H in a slab of width 4 and in a magnetic field of 6: a lower bound from the local energy, built term by term

An electron moves at distance r from a nucleus of charge 1 fixed at the origin. A magnetic field of strength 6 is parallel to z. In the symmetric gauge, and with spin left out, it adds 6²/8 times the squared distance from the axis. A hard wall confines it to −1 ≤ z ≤ 3. E is the lowest level with angular momentum 0 about the z axis. In atomic units
  H = −∇²/2 + V, with V = 9(r² − z²)/2 − 1/r.
A large variational calculation gives E ≈ 1.73355 (computed). The task is to prove a lower bound without a basis set.

The configurations are |z| ≤ r with −1 ≤ z ≤ 3. The lowest state is unique and has no nodes, so it is a function of r and z. With Δ = ∇²,
  |∇r|² = 1, |∇z|² = 1, ∇r·∇z = z/r, Δr = 2/r, Δz = 0.

The local energy of φ = exp(−S) is
  W = Hφ/φ = V + ΔS/2 − |∇S|²/2.
For any state ψ of this form, integration by parts gives ⟨ψ|H − W|ψ⟩ = ∫|∇ψ − ψ∇φ/φ|²/2 ≥ 0, so E ≥ inf W (Barta's inequality). Here S must be finite inside the region. It may have cusps, but no kink across a surface, which would add a delta function to W. W is concave in the coefficients of S, so optimizing them is a convex problem with one constraint for each configuration, and only a few constraints are active. Adding a multiple of f to S changes W at the rate Δf/2 − ∇S·∇f. It can raise the best bound by at most its coefficient times the sum of these rates, weighted by the active constraints' Lagrange multipliers. Limits are for ε → 0⁺. Where W diverges, the constraint is that its leading coefficient is not negative, and the rates are those of that coefficient. The rates use the printed coefficients. Multipliers and optimized values are only computed. The multipliers add up to 1, apart from those where W diverges, and negligible ones are left out. “Proved” means that W ≥ the bound, with its denominators cleared, was verified rigorously for all configurations by Bernstein subdivision. Proved bounds are rounded down, and the gaps and their percentages come from the bounds and E as printed.

Start with S = αr + βz + γ ln(1 + z) + δ ln(3 − z), for which
  W = (α − 1)/r + 9(r² − z²)/2 − α²/2 − γ/(2(1 + z)²) − δ/(2(3 − z)²) − (β + γ/(1 + z) − δ/(3 − z))²/2 − αz(β + γ/(1 + z) − δ/(3 − z))/r.
With δ = −0.01, γ = −0.07, β = −0.03 and α = 1, E ≥ −0.6 is proved, which leaves a gap of 2.3 to the computed E.
At the optimum, the active constraints are:
  (1) r = 2.4, z = 2.4 (along +z): multiplier 0.54
  (2) r = 0.51, z = −0.51 (along −z): multiplier 0.46
Constraint (1) lies on r = z, where
  W = (α − 1)/z − γ/(2(1 + z)²) − δ/(2(3 − z)²) − (α + β + γ/(1 + z) − δ/(3 − z))²/2.

Each new term comes from a scan of simple ones, with constants sized from the variational wave function. Every candidate in turn is added, with all the coefficients roughly optimized, and one is picked by how much of the gap it closes, with a penalty for a long Δf. The other candidates shown are sampled afterwards, favouring those that gain, but leaving out any that beat it or nearly tie. Pairs of the candidates shown are tried too, though some may be skipped. A pair is kept only if it looks clearly better than those tried that include the term picked and have no tiny coefficient. The search also tries dropping a term that it added earlier, or changing any constant in it. These tries are reported only when they are adopted.

Round 1. About 70 candidates are tried for a term ηf, including these:
  f = (r² − z²)/(2 + r)², Δf = 4/(2 + r)² − 12r/(2 + r)³ + 12z²/(r(2 + r)³) + 6r²/(2 + r)⁴ − 6z²/(2 + r)⁴.
  f = r² − z², Δf = 4.
  f = z/(0.5 + r²), Δf = 8r²z/(0.5 + r²)³ − 10z/(0.5 + r²)².
  f = z²/r, Δf = 2/r − 4z²/r³.
  f = ln(0.2 + r − z), Δf = 10/(r(1 + 5r − 5z)²).
  f = z³/r², Δf = 6z/r² − 10z³/r⁴.
  f = z²/(2 + r²), Δf = 2/(2 + r²) − 14z²/(2 + r²)² + 8r²z²/(2 + r²)³.
With all the coefficients optimized again:
  f | rates at (1), (2) | weighted sum | best η | bound
  (r² − z²)/(2 + r)² | 0.10, 0.32 | 0.20 | 7.3 | 0.44
  r² − z² | 2, 2 | 2 | 1.1 | 1.48
  z/(0.5 + r²) | 0.049, 3.7 | 1.7 | 0.096 | −0.40
  z²/r | −1.4, −3.1 | −2.2 | −0.39 | 0.00
  ln(0.2 + r − z) | 2.1, −1.7 | 0.35 | 0.18 | −0.46
  z³/r² | −1.8, 5.1 | 1.4 | 0.078 | −0.44
  z²/(2 + r²) | −0.41, −0.36 | −0.39 | −1.7 | 0.09
Keep r² − z², so that S = αr + βz + γ ln(1 + z) + δ ln(3 − z) + η(r² − z²).
With η = 1.14, δ = −0.03, γ = −0.87, β = 0.533 and α = 1, E ≥ 1.47 is proved, which leaves a gap of 0.26.
At the optimum, the active constraints are:
  (1) r = 0.6, z = 0.02 (at 88° to +z): multiplier 0.7
  (2) r = 2.54, z = 2.54 (along +z): multiplier 0.26
  (3) r = 0.7, z = −0.7 (along −z): multiplier 0.04
  (4) r = ε, z = 0 (at the origin, at 90° to +z): εW → α − 1, multiplier 0.82
Constraint (3) lies on r = −z, where
  W = (1 − α)/z + 2η − γ/(2(1 + z)²) − δ/(2(3 − z)²) − (α − β − γ/(1 + z) + δ/(3 − z))²/2.

Round 2. About 70 candidates are tried for a term ζf, including these:
  f = ln(0.3 + r + z), Δf = 60/(r(3 + 10r + 10z)²).
  f = ln(0.2 + r − z).
  f = (r² − z²)/(0.2 + r²), Δf = 4/(0.2 + r²) − 14r²/(0.2 + r²)² + 14z²/(0.2 + r²)² + 8r⁴/(0.2 + r²)³ − 8r²z²/(0.2 + r²)³.
  f = (r² − z²)/(2 + r²), Δf = 4/(2 + r²) − 14r²/(2 + r²)² + 14z²/(2 + r²)² + 8r⁴/(2 + r²)³ − 8r²z²/(2 + r²)³.
  f = z²/r.
With all the coefficients optimized again:
  f | rates at (1), (2), (3), (4) | weighted sum | best ζ | bound
  ln(0.3 + r + z) | −1.7, −0.50, 4.8, 3.3 | 1.6 | 0.031 | 1.509
  ln(0.2 + r − z) | −2.8, 2.0, −4.1, 5 | 2.5 | 0.011 | 1.491
  (r² − z²)/(0.2 + r²) | −3.3, 0.30, 2.9, 0 | −2.1 | −0.035 | 1.534
  (r² − z²)/(2 + r²) | −0.59, 0.24, 0.80, 0 | −0.32 | −0.56 | 1.635
  z²/r | 1.7, −1.7, −4.8, 1 | 1.4 | no gain (meaning under about 1% of what is left to gain)
Keep (r² − z²)/(2 + r²), so that S = αr + βz + γ ln(1 + z) + δ ln(3 − z) + η(r² − z²) + ζ(r² − z²)/(2 + r²).
With ζ = −0.57, η = 1.331, δ = −0.008, γ = −0.85, β = 0.598 and α = 1, E ≥ 1.632 is proved, which leaves a gap of 0.10.
At the optimum, the active constraints are:
  (1) r = 0.41, z = 0 (at 90° to +z): multiplier 0.57
  (2) r = 2.55, z = 2.55 (along +z): multiplier 0.25
  (3) r = 0.6, z = −0.6 (along −z): multiplier 0.09
  (4) r = 1.43, z = 0.39 (at 74° to +z): multiplier 0.09
  (5) r = ε, z = 0 (at the origin, at 90° to +z): εW → α − 1, multiplier 0.35
Constraint (1) lies on z = 0, where
  W = (α − 1)/r − γ/2 − δ/18 + 2η − (β + γ − δ/3)²/2 + 9r²/2 + 2ζ/(2 + r²) − 7ζr²/(2 + r²)² + 4ζr⁴/(2 + r²)³ − (α + 2ηr + 2ζr/(2 + r²) − 2ζr³/(2 + r²)²)²/2.

Round 3. About 60 candidates are tried for a term κf, including these:
  f = z³/r².
  f = z/(2 + r)², Δf = 6z/(2 + r)⁴ − 8z/(r(2 + r)³).
  f = ln(0.3 + z²), Δf = 2/(0.3 + z²) − 4z²/(0.3 + z²)².
  f = z⁴/(0.2 + r), Δf = 12z²/(0.2 + r) − 10z⁴/(r(0.2 + r)²) + 2z⁴/(0.2 + r)³.
  f = ln(2 + r²), Δf = 6/(2 + r²) − 4r²/(2 + r²)².
With all the coefficients optimized again:
  f | rates at (1), (2), (3), (4), (5) | weighted sum | best κ | bound
  z³/r² | 0, −2.16, 5.86, 0.607, 0 | 0.042 | no gain
  z/(2 + r)² | 0.043, −0.017, 0.39, 0.039, 0 | 0.059 | 0.28 | 1.643
  ln(0.3 + z²) | 3.3, −1.2, −4.7, 0.18, 0 | 1.2 | 0.013 | 1.646
  z⁴/(0.2 + r) | 0, −20, −0.95, 0.53, 0 | −5.0 | −0.024 | 1.658
  ln(2 + r²) | 0.60, −0.65, −0.14, −2.6, 0 | −0.067 | −0.047 | 1.637
Keep z⁴/(0.2 + r), so that S = αr + βz + γ ln(1 + z) + δ ln(3 − z) + η(r² − z²) + ζ(r² − z²)/(2 + r²) + κz⁴/(0.2 + r).
With κ = −0.02, ζ = −0.57, η = 1.328, δ = −0.3, γ = −0.866, β = 0.532 and α = 1, E ≥ 1.656 is proved, which leaves a gap of 0.078.
At the optimum, the active constraints are:
  (1) r = 0.445, z = 0.085 (at 79° to +z): multiplier 0.4
  (2) r = 0.97, z = 0.67 (at 46° to +z): multiplier 0.21
  (3) r = 0.55, z = −0.55 (along −z): multiplier 0.18
  (4) r = 1.16, z = 1.16 (along +z): multiplier 0.13
  (5) r = 1.28, z = 0.62 (at 61° to +z): multiplier 0.08
  (6) r = ε, z = 0 (at the origin, at 90° to +z): εW → α − 1, multiplier 0.46

Round 4. About 60 candidates are tried for a term νf, including these:
  f = ln(0.2 + r − z).
  f = (r² − z²)/(0.5 + r²), Δf = 8(1 − 3r² + 7z² − 2r⁴ + 6r²z²)/(1 + 2r²)³.
  f = z(r² − z²)/(0.5 + r), Δf = 8z(r + 4z² − 2r³ + 6rz²)/(r(1 + 2r)³).
  f = z⁴/(2 + r), Δf = 12z²/(2 + r) − 10z⁴/(r(2 + r)²) + 2z⁴/(2 + r)³.
  f = z²/r.
  f = z²/(2 + r²).
  f = r²/(2 + r), Δf = 6/(2 + r) − 6r/(2 + r)² + 2r²/(2 + r)³.
With all the coefficients optimized again:
  f | rates at (1), (2), (3), (4), (5), (6) | weighted sum | best ν | bound
  ln(0.2 + r − z) | −1.9, −2.1, −3.3, 4.3, −3.1, 5 | 0.82 | 0.0017 | 1.659
  (r² − z²)/(0.5 + r²) | −1.2, −0.89, 2.5, 1.1, −1.5, 0 | −0.19 | −0.019 | 1.660
  z(r² − z²)/(0.5 + r) | −0.088, −1.1, −1.0, 1.4, −2.4, 0 | −0.46 | −0.050 | 1.671
  z⁴/(2 + r) | 0.018, 0.50, 0.023, −0.36, 0.51, 0 | 0.11 | 0.046 | 1.662
  z²/r | 2.1, −0.040, −4.1, −2.1, 0.59, 1 | 0.33 | no gain
  z²/(2 + r²) | 0.45, −0.12, −0.89, −0.86, 0.16, 0 | −0.10 | −0.064 | 1.662
  r²/(2 + r) | 0.39, −0.54, 0.058, −0.089, −1.6, 0 | −0.087 | −0.15 | 1.666
Keep z(r² − z²)/(0.5 + r), so that S = αr + βz + γ ln(1 + z) + δ ln(3 − z) + η(r² − z²) + ζ(r² − z²)/(2 + r²) + κz⁴/(0.2 + r) + νz(r² − z²)/(0.5 + r).
With ν = −0.05, κ = −0.05, ζ = −0.5, η = 1.326, δ = −0.6, γ = −0.893, β = 0.429 and α = 1, E ≥ 1.668 is proved, which leaves a gap of 0.066.
At the optimum, the active constraints are:
  (1) r = 0.457, z = −0.067 (at 98° to +z): multiplier 0.39
  (2) r = 0.91, z = 0.71 (at 39° to +z): multiplier 0.27
  (3) r = 1.03, z = 1.03 (along +z): multiplier 0.18
  (4) r = 0.62, z = −0.62 (along −z): multiplier 0.1
  (5) r = 1.32, z = 0.22 (at 80° to +z): multiplier 0.06
  (6) r = ε, z = 0 (at the origin, at 90° to +z): εW → α − 1, multiplier 0.53

Round 5. About 60 candidates are tried for a term τf, including these:
  f = ln(0.2 + r), Δf = 2/(r(0.2 + r)) − 1/(0.2 + r)².
  f = ln(2 + r), Δf = 2/(r(2 + r)) − 1/(2 + r)².
  f = 1/(0.5 + r − z), Δf = −2/(r(0.5 + r − z)²) + 4/(0.5 + r − z)³ − 4z/(r(0.5 + r − z)³).
  f = ln(0.2 + r − z).
  f = z²/(2 + r), Δf = 2/(2 + r) − 6z²/(r(2 + r)²) + 2z²/(2 + r)³.
With all the coefficients optimized again:
  f | rates at (1), (2), (3), (4), (5), (6) | weighted sum | best τ | bound
  ln(0.2 + r) | −0.96, −1.2, −0.48, −2.1, −2.5, 5 | 1.5 | 0.022 | 1.687
  ln(2 + r) | −0.029, −0.34, −0.11, −0.49, −1.1, 0.5 | 0.027 | 0.57 | 1.680
  1/(0.5 + r − z) | 2.5, 1.1, −3.9, 2.0, 1.7, −4 | −1.2 | −0.0040 | 1.673
  ln(0.2 + r − z) | −2.7, −1.2, 4.9, −3.6, −3.1, 5 | 1.6 | 0.0032 | 1.673
  z²/(2 + r) | 0.38, −0.16, −0.62, −1.0, 0.30, 0 | −0.089 | −0.14 | 1.678
Keep ln(0.2 + r), so that S = αr + βz + γ ln(1 + z) + δ ln(3 − z) + η(r² − z²) + ζ(r² − z²)/(2 + r²) + κz⁴/(0.2 + r) + νz(r² − z²)/(0.5 + r) + τ ln(0.2 + r).
With τ = 0.02, ν = −0.07, κ = −0.06, ζ = −0.41, η = 1.341, δ = −1, γ = −0.967, β = 0.3675 and α = 0.913, E ≥ 1.685 is proved, which leaves a gap of 0.049.

In all, S = 0.913r + 0.3675z − 0.967 ln(1 + z) − ln(3 − z) + 1.341(r² − z²) − 0.41(r² − z²)/(2 + r²) − 0.06z⁴/(0.2 + r) − 0.07z(r² − z²)/(0.5 + r) + 0.02 ln(0.2 + r)
gives E ≥ 1.685. The gap is 2.1% of the first one. Optimized, all the terms give 1.687, and leaving out one that was added earlier would give:
  without r² − z²: 1.00
  without (r² − z²)/(2 + r²): 1.612
  without z⁴/(0.2 + r): 1.640
  without z(r² − z²)/(0.5 + r): 1.665